Certified correlations of the spin-½ Heisenberg trimerized chain

Each cell n ∈ ℤ has spins aₙ, bₙ and cₙ of length ½ (ħ = 1), and

H = Σₙ [−aₙ·bₙ − bₙ·cₙ + 0.5 cₙ·aₙ₊₁].

Bound the mean of O = aₙ·cₙ, averaged over n, in every ground state, and then other correlations.

Bounds, including those on probabilities, are rounded outwards (lower ones down, upper ones up). Widths and probabilities come from the printed bounds.

The spectrum of O runs from −0.75 to 0.25. A matrix-product state of bond dimension χ = 48 has energy at most U = −0.7273 per cell. A ground state of H is a trial state for H + tΣₙO, so if that operator's energy is at least L(t), then t⟨O⟩ ≥ L(t) − U.

For t = 0.5, that operator is the sum of the translates of

K = −0.7 a₁·b₁ − 0.3 a₂·b₂ − b₁·c₁ + 0.5 c₁·a₂ + 0.5 a₁·c₁.

The sectors of K begin at −0.6922 for total spin ½, −0.685 for 3/2 and −0.25 for 5/2. The lowest is a root of 800λ⁴ − 1000λ³ − 452λ² + 514λ + 57. So ⟨O⟩ ≥ (−0.693 + 0.7273)/0.5 ≥ 0.068.

For t = −1, take

K = −0.3 a₂·b₂ − 0.7 a₃·b₃ − 0.7 b₁·c₁ − 0.3 b₂·c₂ + 0.25 c₁·a₂ + 0.25 c₂·a₃ − a₂·c₂.

The sectors of K begin at −0.962 for total spin ½, −0.907 for 3/2, −0.794 for 5/2 and −0.625 for 7/2. So ⟨O⟩ ≤ (−0.962 + 0.7273)/(−1) ≤ 0.235.

Averaged over translations, any state's density matrix on the consecutive sites a₁, b₁, c₁, a₂, b₂, c₂, a₃, b₃, c₃, a₄, b₄ (written a₁…b₄) has equal marginals on its first and last eight spins. Minimizing the energy over all such matrices, at round values of t picked with hindsight from the optimization below, gives:

t | L(t) | ⟨O⟩
−1 | −0.948 | ≤ 0.221
−0.5 | −0.834 | ≤ 0.214
−0.2 | −0.7705 | ≤ 0.216
0.1 | −0.7161 | ≥ 0.112
0.2 | −0.7013 | ≥ 0.130
0.5 | −0.676 | ≥ 0.102

With t optimized for each side, and shown rounded, the interval closes as follows. Each row rests on separate certificates, which are not printed. Widths are fractions of the operator's spectral range.

best cluster tried of each length, by L(0) | L(0) | best t (lower, upper) | ⟨O⟩ | width | time
a₁…b₂ | −0.755 | 0.384, −4.2 | 0.079 to 0.249 | 17% | 0.05 s
a₁…c₂ | −0.755 | 0.384, −2.8 | 0.079 to 0.248 | 17% | 0.08 s
b₁…b₃ | −0.740 | 0.295, −0.70 | 0.117 to 0.234 | 12% | 0.1 s
a₁…b₃ | −0.7357 | 0.26, −0.51 | 0.122 to 0.222 | 10% | 0.2 s
a₁…c₃ | −0.7334 | 0.23, −0.39 | 0.127 to 0.213 | 8.6% | 0.3 s
a₁…a₄ | −0.7329 | 0.22, −0.36 | 0.129 to 0.212 | 8.3% | 0.7 s
a₁…b₄ | −0.7328 | 0.22, −0.36 | 0.130 to 0.212 | 8.2% | 3 s

Without any U, a₁…b₄ allows −0.75 to 0.25; with U = −0.62499 (χ = 1), −0.083 to 0.25; with U = −0.708 (χ = 2), 0.069 to 0.239; with U = −0.7235 (χ = 4), 0.115 to 0.220.

The same method bounds other means. The last two columns, from the density matrix that gives L(0) and from the trial state, are uncertified.

operator | spectral range | proved on a₁…b₄ | width | at L(0) | trial state
aₙ·bₙ | 1 | 0.207 to 0.242 | 3.5% | 0.227 | 0.226
cₙ·aₙ₊₁ | 1 | −0.603 to −0.501 | 10% | −0.556 | −0.552
aₙ·cₙ | 1 | 0.130 to 0.212 | 8.2% | 0.176 | 0.171
bₙ·aₙ₊₁ | 1 | −0.378 to −0.278 | 10% | −0.328 | −0.318
aₙ·aₙ₊₁ | 1 | −0.259 to −0.139 | 12% | −0.201 | −0.189
bₙ·bₙ₊₁ | 1 | −0.388 to −0.317 | 7.1% | −0.357 | −0.328
aₙ·bₙ₊₁ | 1 | −0.301 to −0.173 | 13% | −0.239 | −0.210
cₙ·aₙ₊₂ | 1 | 0.138 to 0.214 | 7.6% | 0.181 | 0.163
aₙ·cₙ₊₁ | 1 | −0.252 to −0.095 | 16% | −0.174 | −0.141

These averages over n have consequences. The spins cₙ and aₙ₊₁ are entangled for at least some n, as −0.501 < −0.25, the limit for separable states, and form a singlet with mean probability 75.1 to 85.3%. The spins bₙ and aₙ₊₁ are entangled for at least some n, as −0.278 < −0.25, and form a singlet with mean probability 52.8 to 62.8%. The spins bₙ and bₙ₊₁ are entangled for at least some n, as −0.317 < −0.25, and form a singlet with mean probability 56.7 to 63.8%.